A moment hierarchy for spins 1/2 on a fullerene cage of 12 pentagons and 10 hexagons

All 40 sites have spin s = 1/2. H = Σ J Sᵢ·Sⱼ over 60 bonds:
J = 1 on the path 1–2–…–40, 1–6, 1–34, 2–31, 3–15, 4–12, 5–9, 7–35, 8–40, 10–39, 11–22, 13–20, 14–18, 16–30, 17–28, 19–27, 21–26, 23–38, 24–32, 25–29, 33–37, 36–40
It has 1.1×10¹² states and 20 site symmetries. Enclose its ground-state energy E₀.

Bounds are rounded outwards (lower ones down, upper ones up). Gaps and percentages come from the printed bounds.

Luttinger–Tisza. As a matrix, J + diag(μ) ⪰ 0 for μ = 2.83 on {1,5,10,13,15,21,25,30,33,38}, 3 on {2,3,4,11,12,22,23,24,31,32}, 2.45 on {6,9,14,16,20,26,29,34,37,39} and 2.06 on {7,8,17,18,19,27,28,35,36,40}. Then H + ½Σ μSᵢ² is a sum of squares, and E₀ ≥ −½Σ μ s(s+1) = −½(10×2.83×0.75 + 10×3×0.75 + 10×2.45×0.75 + 10×2.06×0.75) ≥ −38.775. With s² instead, unentangled states have ⟨H⟩ ≥ −12.925.

Or split H into solvable pieces and their symmetry images, and add up the minima. S(A) sums the spins on the sites A:
  0.5 S₁·S(2,6,34) ≥ −0.5×(1/2)×(3/2 + 1) = −0.625 [10 images]
  0.5 S₂·S(1,3,31) ≥ −0.5×(1/2)×(3/2 + 1) = −0.625 [10 images]
  0.5 S₆·S(1,5,7) ≥ −0.5×(1/2)×(3/2 + 1) = −0.625 [10 images]
  0.5 S₇·S(6,8,35) ≥ −0.5×(1/2)×(3/2 + 1) = −0.625 [10 images]
Pairs in several pieces get their full J: 2×0.5 = 1 on 1–2, 1–6, 2–3, 6–7, 7–8 (and pairs equivalent by symmetry). So E₀ ≥ −10×0.625 − 10×0.625 − 10×0.625 − 10×0.625 = −25. Luttinger–Tisza's optimum would make 0.5 S₂·S(1,3,31) ≈ −1.12, below its minimum.

Singlets on 1–34, 2–31, 3–15, 4–12, 5–9, 6–7, 8–40, 10–39, 11–22, 13–20, 14–18, 16–30, 17–28, 19–27, 21–26, 23–38, 24–32, 25–29, 33–37, 35–36 give E₀ ≤ −20×0.75 = −15.

Matrix-product states of spin 0 keeping 10, 30, 100 and 300 multiplets (41 s) certify E₀ ≤ −19.786, −20.211, −20.279 and −20.283. From below, minimize ⟨H⟩ over moments that obey ⟨O†O⟩ ≥ 0 for O in a growing span of operators, and two commutator conditions that any ground state meets. Quadratics are Sᵢ·Sⱼ, Sᵢ×Sⱼ and the symmetric traceless tensors SᵢᵃSⱼᵇ. Gaps are relative to the best trial energy, −20.283:
  the identity and the 40 spins, which is Luttinger–Tisza with the best μ (56 moments, <0.1 s): E₀ ≥ −38.700, gap 91%
  + quadratics on the 60 bonds (352 moments, 0.2 s): E₀ ≥ −22.746, gap 12%
  + quadratics on 180 pairs within distance 2 (2292 moments, 9 s): E₀ ≥ −22.055, gap 8.7%
  + ⟨[H, Sᵢ·Sⱼ×Sₖ]⟩ = 0 on connected sites (2292 moments, 9 s): E₀ ≥ −22.051, gap 8.7%
  + ⟨[O†, [H, O]]⟩ ≥ 0 on bonds (2292 moments, 10 s): E₀ ≥ −21.766, gap 7.3%
So −0.5442 ≤ E₀/40 ≤ −0.5070. Entanglement gains at least −12.925 + 20.283 = 7.358, and the enclosure's width, 1.483, is 20% of that.

The quadratics gain 16.645 in reaching −22.055. That bound falls to −22.256 (1% of the gain lost) without Sᵢ·Sⱼ, falls to −22.976 (6% of the gain lost) without Sᵢ×Sⱼ and falls to −22.063 (under 1% of the gain lost) without the tensors.

Uncertified mean ⟨Sᵢ·Sⱼ⟩ in the last relaxation (trial state in brackets), for 140 of the 780 pairs:
  distance 1: −0.376 (−0.340) on 10 pairs like 1–2, −0.375 (−0.374) on 20 pairs like 1–6, −0.383 (−0.372) on 10 pairs like 2–3, −0.311 (−0.213) on 10 pairs like 6–7, −0.357 (−0.355) on 10 pairs like 7–8
  distance 2: 0.191 (0.168) on 20 pairs like 1–3, 0.183 (0.166) on 10 pairs like 1–5
  distance 3: −0.192 (−0.154) on 20 pairs like 1–4
  distance 4: 0.171 (0.106) on 10 pairs like 1–10
  distance 5: −0.183 (−0.113) on 20 pairs like 1–11
The pieces' gap of 23% arises as the trial state's unrounded correlations give 0.5 S₁·S(2,6,34) ≈ −0.54 against −0.625, 0.5 S₂·S(1,3,31) ≈ −0.54 against −0.625, 0.5 S₆·S(1,5,7) ≈ −0.48 against −0.625 and 0.5 S₇·S(6,8,35) ≈ −0.46 against −0.625.

With ⟨H⟩ at most the trial energy, quadratics and commutators certify that in any ground state ⟨Sᵢ·Sⱼ⟩, averaged over the 10 pairs like 6–7, is in [−0.588, −0.055], out of [−0.75, 0.25]. Likewise S(S+1) ≤ 31.1, so the total spin is at most 5.